Counting the levels of a donor with a Gaussian central cell

In the continuum in three dimensions, H = −½∇² + V(r) in atomic units, with V(r) = −1/r − 8e^(−4r²). For E = −0.0053, −0.009 and −0.021, limit the number N(ℓ) of levels below E with angular momentum ℓ, and the total Σ(2ℓ + 1)N(ℓ).

Limits and their constants are rounded outwards to the digits shown (lower ones down, upper ones up), before being turned into whole counts. The tables' limits and the percentages come from the printed numbers.

In t = ln r, N(ℓ) counts the levels of −d²/dt² − q below −λ², where λ = ℓ + ½ and q = r²(E − V)/0.5. At E = −0.0053, q = 2r − 0.0106r² + 16r²e^(−4r²), which peaks at r ≈ 94 and vanishes at 189. As q ≤ 94.34 ≤ 10.5², only ℓ ≤ 9 can count (Hardy). Each nodal interval needs its own share of ∫q₊^p dt, where q₊ = max(q, 0) (Bargmann for p = 1, otherwise Glaser–Martin–Grosse–Thirring):
∫q₊ dt ≈ 190.68, times 1/2, gives N ≤ 95.34/λ
∫q₊² dt ≈ 11872.2, times 3/16, gives N ≤ 2227/λ³
∫q₊⁴ dt ≈ 7.2420×10⁷, times 945/8192, gives N ≤ 8355000/λ⁷
∫√q₊ dt ≈ 31.504, times 2/π, gives N ≤ 20.06, as V is monotonic (Calogero–Cohn)
Solvable wells in t, with y ∝ r^b, give both limits. Morse's c + A(2y − y²) has ⌈(√A − √(λ² − c))/|b| − ½⌉ levels. A negative count means none. Interval arithmetic proves:
(a) Aimed at ℓ = 0, y = r/94 allows q ≥ 94(2y − y²), so N ≥ ⌈9.195 − λ⌉.
(b) Aimed at ℓ = 6, y = r/94 allows q ≤ 3.39 + 91(2y − y²), so N ≤ ⌈9.040 − √(λ² − 3.39)⌉ for λ² > 3.39.
(c) Aimed at ℓ = 0, y = (r/87)^(3/4) allows q ≤ 96(2y − y²), so N ≤ ⌈12.564 − 4λ/3⌉.
The table has the three integral limits that depend on λ, which are to be rounded down, and the lettered ones, which are to be rounded up. Then come the range that all the limits prove, Calogero and Cohn's included, and the true N from a validated node count.
ℓ | p=1 | p=2 | p=4 | (a) | (b) | (c) | proved | N
0 | 190.7 | 17900 | 1070000000 | 8.69 | none | 11.90 | 9–12 | 10
1 | 63.6 | 660 | 489000 | 7.69 | none | 10.57 | 8–11 | 8
2 | 38.2 | 143 | 13700 | 6.69 | 7.35 | 9.24 | 7–8 | 7
3 | 27.3 | 51.95 | 1300 | 5.69 | 6.07 | 7.90 | 6–7 | 6
4 | 21.2 | 24.5 | 224 | 4.69 | 4.94 | 6.57 | 5 | 5
5 | 17.4 | 13.4 | 54.9 | 3.69 | 3.86 | 5.24 | 4 | 4
6 | 14.7 | 8.11 | 17.1 | 2.69 | 2.81 | 3.90 | 3 | 3
7 | 12.8 | 5.28 | 6.26 | 1.69 | 1.77 | 2.57 | 2 | 2
8 | 11.3 | 3.63 | 2.61 | 0.69 | 0.75 | 1.24 | 1 | 1
9 | 10.1 | 2.60 | 1.20 | −0.31 | −0.27 | −0.10 | 0 | 0
The total, 286, is bracketed by 9 + 24 + 35 + 42 + 45 + 44 + 39 + 30 + 17 = 285 and 12 + 33 + 40 + 49 + 45 + 44 + 39 + 30 + 17 = 309. For ℓ ≤ 9, Bargmann alone allows 1873, and all the integrals 875. Numerically, as λ rises from ½, N drops at λ ≈ 0.66, 1.35, 2.21, 3.21, 4.21, 5.21, 6.21, 7.21, 8.21 and 9.21. These have Σλ ≈ 47.69 and Σλ³ ≈ 2212, which are 50% and 99% of their Lieb–Thirring limits, 95.34 and 2227.

At E = −0.009, q = 2r − 0.018r² + 16r²e^(−4r²), which peaks at r ≈ 56 and vanishes at 111. As q ≤ 55.56 ≤ 7.5², only ℓ ≤ 6 can count. The integrals are about 113.11, 4120.8, 8709500 and 24.406, so N ≤ 56.56/λ, 772.7/λ³, 1005000/λ⁷ and 15.54.
(a) Aimed at ℓ = 4, y = r/56 allows q ≥ −1.82 + 57(2y − y²), so N ≥ ⌈7.049 − √(λ² + 1.82)⌉.
(b) Aimed at ℓ = 0, y = r/51 allows q ≥ 51(2y − y²), so N ≥ ⌈6.641 − λ⌉.
(c) Aimed at ℓ = 4, y = r/56 allows q ≤ 1.64 + 54(2y − y²), so N ≤ ⌈6.849 − √(λ² − 1.64)⌉ for λ² > 1.64.
(d) Aimed at ℓ = 0, y = (r/51)^(3/4) allows q ≤ 57(2y − y²), so N ≤ ⌈9.567 − 4λ/3⌉.
ℓ | p=1 | p=2 | p=4 | (a) | (b) | (c) | (d) | proved | N
0 | 113.2 | 6190 | 129000000 | 5.61 | 6.14 | none | 8.91 | 7–9 | 7
1 | 37.8 | 229 | 58900 | 5.03 | 5.14 | 6.07 | 7.57 | 6–7 | 6
2 | 22.7 | 49.5 | 1650 | 4.20 | 4.14 | 4.71 | 6.24 | 5 | 5
3 | 16.2 | 18.1 | 157 | 3.29 | 3.14 | 3.60 | 4.91 | 4 | 4
4 | 12.6 | 8.48 | 26.9 | 2.35 | 2.14 | 2.54 | 3.57 | 3 | 3
5 | 10.3 | 4.65 | 6.61 | 1.38 | 1.14 | 1.51 | 2.24 | 2 | 2
6 | 8.71 | 2.82 | 2.06 | 0.41 | 0.14 | 0.48 | 0.91 | 1 | 1
The total, 140, is bracketed by 7 + 18 + 25 + 28 + 27 + 22 + 13 = 140 and 9 + 21 + 25 + 28 + 27 + 22 + 13 = 145.

At E = −0.021, q = 2r − 0.042r² + 16r²e^(−4r²), which peaks at r ≈ 24 and vanishes at 47.6. As q ≤ 23.81 ≤ 5.5², only ℓ ≤ 4 can count. The integrals are about 49.619, 761.36, 293860 and 16.321, so N ≤ 24.81/λ, 142.8/λ³, 33900/λ⁷ and 10.40.
(a) Aimed at ℓ = 3, y = r/24 allows q ≥ −1.24 + 25(2y − y²), so N ≥ ⌈4.500 − √(λ² + 1.24)⌉.
(b) Aimed at ℓ = 0, y = r/22 allows q ≥ 22(2y − y²), so N ≥ ⌈4.190 − λ⌉.
(c) Aimed at ℓ = 3, y = r/24 allows q ≤ 1.83 + 22(2y − y²), so N ≤ ⌈4.191 − √(λ² − 1.83)⌉ for λ² > 1.83.
(d) Aimed at ℓ = 0, y = (r/24)^(3/4) allows q ≤ 24(2y − y²), so N ≤ ⌈6.032 − 4λ/3⌉.
ℓ | p=1 | p=2 | p=4 | (a) | (b) | (c) | (d) | proved | N
0 | 49.7 | 1150 | 4340000 | 3.27 | 3.69 | none | 5.37 | 4–6 | 5
1 | 16.6 | 42.4 | 1990 | 2.63 | 2.69 | 3.55 | 4.04 | 3–4 | 3
2 | 9.93 | 9.14 | 55.6 | 1.76 | 1.69 | 2.09 | 2.70 | 2–3 | 2
3 | 7.09 | 3.34 | 5.27 | 0.82 | 0.69 | 0.97 | 1.37 | 1 | 1
4 | 5.52 | 1.57 | 0.91 | −0.14 | −0.31 | −0.10 | 0.04 | 0 | 0
The total, 31, is bracketed by 4 + 9 + 10 + 7 = 30 and 6 + 12 + 15 + 7 = 40.